The occupation of π₇ in the thymine radical cation from density matrices under an energy cap

The thymine radical cation, C₅H₆N₂O₂⁺, has the SMILES Cc1c[nH]c(=O)[nH]c1=O when neutral, whose order numbers its heavy atoms. Its heavy atoms are held planar, with these (x, y, z) in Å and their images under x → −x: C1 (0, 0.25, −2.22), C2 (0, 0.12, −0.75), C3 (0, 1.23, 0.12), N4 (0, 1.06, 1.44), C5 (0, −0.22, 2.12), O6 (0, −0.25, 3.32), N7 (0, −1.29, 1.25), C8 (0, −1.25, −0.15), O9 (0, −2.25, −0.82), H on C1 (0.87, −0.28, −2.64), H on C1 (0, 1.28, −2.55). The other hydrogens lie on the outer bisectors, with C–H = 1.09 Å and N–H = 1.01 Å. π means odd in x. Ĥ is the Coulomb Hamiltonian of 11 π electrons (54 more are frozen) in 8 orbitals: π₁² π₂² π₃² π₄² π₅² π₆¹ of Hartree–Fock (ROHF) in 6-31G, and the lowest 2 of the 4 virtual π combinations closest to the STO-3G space. Its rounded integrals define a finite-basis problem, not the continuum one. Energies are in mEh, with totals counted from E(ROHF) = −450.998 Eh. The spin-averaged Fock levels are π₁ −870, π₂ −781 (20% each on C8 and O9), π₃ −763 (25% on C1), π₄ −715 (24% on O6), π₅ −613 (47% on N7), π₆ −421 (57% on C2), π₇ −44 (46% on C3) and π₈ 17 (39% on C5). Percentages are uncertified weights of orbitals on atoms and, below, of vectors in excitations i → a of the ROHF determinant (only the largest are listed).

ψ is the lowest of 1008 ²A″ states (in Cs), and A is the occupation of π₇, the number of electrons in that orbital. Operators are projected on these states. Enclose ⟨A⟩ in ψ by semidefinite programs over the 1108 elements of the spin-averaged one- and two-electron density matrices, given the electron number N, the spin S and an upper bound U on the energy. Only the mean of S² is imposed, which is weaker than working in the state of largest S_z. Bounds are rounded outwards. Widths are taken from the printed bounds; other table entries, intermediate steps and diagnostics use unrounded values.

The one-electron matrix of A has the rounded eigenvalues 0 (×7), 1. Filling the unrounded ones from either end with 6 up spins and 5 down spins gives A₋ = 0 ≤ A ≤ A₊ = 2. Every state has ⟨O†O⟩ ≥ 0 for O ~ aa (D), a†a† (Q) and a†a (G), and ⟨O†O + OO†⟩ ≥ 0 for aaa (T1). For O ~ a†a that keep its spin and spatial symmetry, the eigenstate ψ also obeys 28 Brillouin equations ⟨[Ĥ, O]⟩ = 0 (B) and, being the lowest, stability, ⟨[O†, [Ĥ, O]]⟩ ≥ 0 (St). So ⟨A⟩ lies between the extremes of A over all density matrices that pass these tests and have ⟨Ĥ⟩ ≤ U; no gap is needed. With U = −41.97, from full CI, verified dual solutions give these intervals, whose widths are in units of 0.0372, the distance from ROHF's 0 to the uncertified true 0.0372:
conditions | largest block | seconds | energy ≥ | ⟨A⟩ | width
D and occupations ≤ 2 | 36 | 0.92 | −4647 | [A₋, A₊] | 54
DQ | 36 | 2.0 | −124 | [0.00, 1.00] | 27
DQG | 64 | 3.2 | −57 | [0.00, 0.17] | 4.6
DQG + B | 64 | 3.3 | −57 | [0.00, 0.17] | 4.6
DQG + T1 | 168 | 9.4 | −48.9 | [0.00, 0.12] | 3.2
DQG + T1 + B | 168 | 9.2 | −48.9 | [0.00, 0.12] | 3.2

B removes under 3% of the DQG width. It cannot raise the energy bound, since the relaxed set is closed under orbital rotations. T1 takes the distance from that bound to U from 15.03 to 6.93, for which a square-root law predicts a width of 0.17×√(6.93/15.03) ≈ 0.12; it is 0.12. Keeping occupations between 0 and 2, DQG + B gives [0.00, 0.22] without D, [0.00, 0.46] without Q and [0.00, 1.00] without G.

On states of this N and S, with the squares O†O sorted by O's spin, the DQG certificates read, with rounded multipliers, A − 0.00 ⪰ 0.000796(U − Ĥ) + squares, whose mean in ψ includes 44% from triplet G, 35% from singlet G and 9.8% from singlet Q; and 0.17 − A ⪰ 0.00529(U − Ĥ) + squares, whose mean in ψ includes 34% from singlet G, 26% from singlet Q and 20% from triplet G. DQG's extreme one-electron density matrices (uncertified) differ most in:
element | of A | at the minimum | in ψ | at the maximum
π₇ | 1 | 0.006 | 0.037 | 0.166
π₄–π₆ | 0 | 0.057 | 0.072 | 0.129
π₅–π₇ | 0 | 0.0003 | 0.019 | 0.070
π₅ | 0 | 1.980 | 1.973 | 1.911
The minimum has |⟨[Ĥ, O]⟩| = 8.8 for the rotation of π₃ into π₇, and a violated doublet T1 condition, led by a(π₅) a(π₆) a(π₈). The maximum has |⟨[Ĥ, O]⟩| = 26 for the rotation of π₅ into π₇, and a violated doublet T1 condition, led by a(π₆) a(π₆) a(π₇).

Looser caps give these intervals, beside the extremes over genuine states under the same cap:
cap U | all ²A″ states (uncertified) | DQG | DQG + B | DQG + B + St
none | – | [A₋, A₊] | [A₋, A₊] | [A₋, 1.83]
0 (ROHF) | [0.00, 0.25] | [A₋, 0.36] | [A₋, 0.36] | [A₋, 0.36]
−40.6 (CISD) | [0.021, 0.060] | [0.00, 0.18] | [0.00, 0.18] | [0.00, 0.18]
−41.97 (full CI) | [0.0360, 0.0385] | [0.00, 0.17] | [0.00, 0.17] | [0.00, 0.17]